The lowest band of a two-dimensional electron in a reversing magnetic field

H = −∂²/∂x² + (−i∂/∂y − A(x))² acts in the continuum plane. The field B = A′ is −1 for x < 0, 0.5 for 0 < x < 2 and 1 for x > 2, and A(0) = 0. Enclose E, the bottom of the spectrum.

Bounds are rounded outwards (lower ones down, upper ones up), and the least values of G and the parabolas' minima are rounded down. Gaps come from the printed numbers.

Here A = −x, ½x and x − 1 in turn. For ψ = e^(iky)f(x), the potential for f is (A − k)², with lowest level E(k). The commutator of the two velocities gives H ≥ B ≥ −1. Dropping the field altogether gives 0.

From above, take f = 35 + 4x − 4x² on −2.5 < x < 3.5, and 0 elsewhere.
x | ∫f² | ∫f′² | ∫Af² | ∫A²f²
−2.5 to 0 | 2875/2 | 1720/3 | 25625/24 | 199375/168
0 to 2 | 11402/5 | 224/3 | 15799/15 | 69518/105
2 to 3.5 | 4293/10 | 504 | 24219/40 | 250209/280
The best k is ⟨A⟩ ≈ 0.6574, with energy 0.2778 + 0.6613 − 0.4322, so E ≤ 0.507.

At k = 0.6, for any continuous F, expanding ∫(f′ + Ff)² ≥ 0 bounds E(k) by the least of G = F′ − F² + (A − 0.6)².
x | F | G | least
below −1.5 | 0.23 + 0.9x | 1.2071 + 0.786x + 0.19x² | 0.394
−1.5 to −1.25 | 0.14 + 0.84x | 1.1804 + 0.9648x + 0.2944x² | 0.395
−1.25 to −1 | 0.09 + 0.8x | 1.1519 + 1.056x + 0.36x² | 0.394
−1 to −0.75 | 0.01 + 0.72x | 1.0799 + 1.1856x + 0.4816x² | 0.375
−0.75 to −0.5 | −0.05 + 0.64x | 0.9975 + 1.264x + 0.5904x² | 0.381
−0.5 to −0.25 | −0.11 + 0.52x | 0.8679 + 1.3144x + 0.7296x² | 0.393
−0.25 to 0 | −0.16 + 0.32x | 0.6544 + 1.3024x + 0.8976x² | 0.384
0 to 0.25 | −0.16 + 0.16x | 0.4944 − 0.5488x + 0.2244x² | 0.371
0.25 to 0.5 | −0.19 + 0.28x | 0.6039 − 0.4936x + 0.1716x² | 0.400
0.5 to 0.75 | −0.23 + 0.36x | 0.6671 − 0.4344x + 0.1204x² | 0.409
0.75 to 1 | −0.26 + 0.4x | 0.6924 − 0.392x + 0.09x² | 0.390
1 to 1.25 | −0.3 + 0.44x | 0.71 − 0.336x + 0.0564x² | 0.378
1.25 to 1.5 | −0.4 + 0.52x | 0.72 − 0.184x − 0.0204x² | 0.398
1.5 to 1.75 | −0.52 + 0.6x | 0.6896 + 0.024x − 0.11x² | 0.394
1.75 to 2 | −0.73 + 0.72x | 0.5471 + 0.4512x − 0.2684x² | 0.375
2 to 2.25 | −0.81 + 0.76x | 2.6639 − 1.9688x + 0.4224x² | 0.372
2.25 to 2.5 | −0.9 + 0.8x | 2.55 − 1.76x + 0.36x² | 0.398
above 2.5 | −1.15 + 0.9x | 2.1375 − 1.13x + 0.19x² | 0.457
So E(0.6) ≥ 0.371, against an uncertified estimate of 0.439.

Outside −2.5 ≤ k ≤ 3.5, |A − k| ≥ 2.5 for 0 ≤ x ≤ 2. Any zero of A − k then has 2.5 magnetic lengths of uniform field on each side. Cut out with Neumann ends, that oscillator starts above 0.98|B|, and the potential is higher everywhere else, so E(k) ≥ 0.98. In between, E(k) − k² is a minimum of functions linear in k, so it's concave and lies above its chords. Fine step potentials bound E(k) at each node:
k | E(k) ≥ | parabola below E back to the last node (rounded) | its minimum
−2.5 | 8.698 | – | –
0.3 | 0.497 | k² − 0.7289k + 0.6257 | 0.497 at 0.3
0.54 | 0.440 | k² − 1.07750k + 0.73025 | 0.439 at 0.54
0.6 | 0.439 | k² − 1.1567k + 0.7730 | 0.438 at 0.578
0.7 | 0.447 | k² − 1.2200k + 0.8110 | 0.438 at 0.61
1 | 0.539 | k² − 1.3933k + 0.9323 | 0.447 at 0.7
1.4 | 0.743 | k² − 1.8900k + 1.4290 | 0.539 at 1
2.2 | 0.971 | k² − 3.3150k + 3.4240 | 0.676 at 1.66
3.5 | 0.999 | k² − 5.6785k + 8.6236 | 0.562 at 2.84
The weakest stretch, 0.54 to 0.6, gives E ≥ 0.438.

Finite elements at k = 0.586 give E ≤ 0.439140. Adding nodes where the bound is weakest, with each E(k) bounded to five places:
nodes | weakest k | lower | gap/max abs(B) | seconds
2 | 1.14 | −4.6 | 5.0 | 0.8
4 | 0.42 | 0.19 | 0.25 | 1
7 | 0.67 | 0.4336 | 0.0055 | 2
10 | 0.59 | 0.439073 | 6.7e-5 | 3
With 10 nodes, the parabolas stay above the unrounded upper bound outside [0.54, 0.6], so any minimizing k lies there.

At k = 0.586, ⟨x⟩ ≈ 0.54, ⟨(A − k)²⟩ ≈ 0.189 and E″ ≈ 1.3, and the regions hold 0.3084, 0.6157 and 0.0759 of the state (uncertified). The band dips at least 0.560 below the bulk Landau level 1.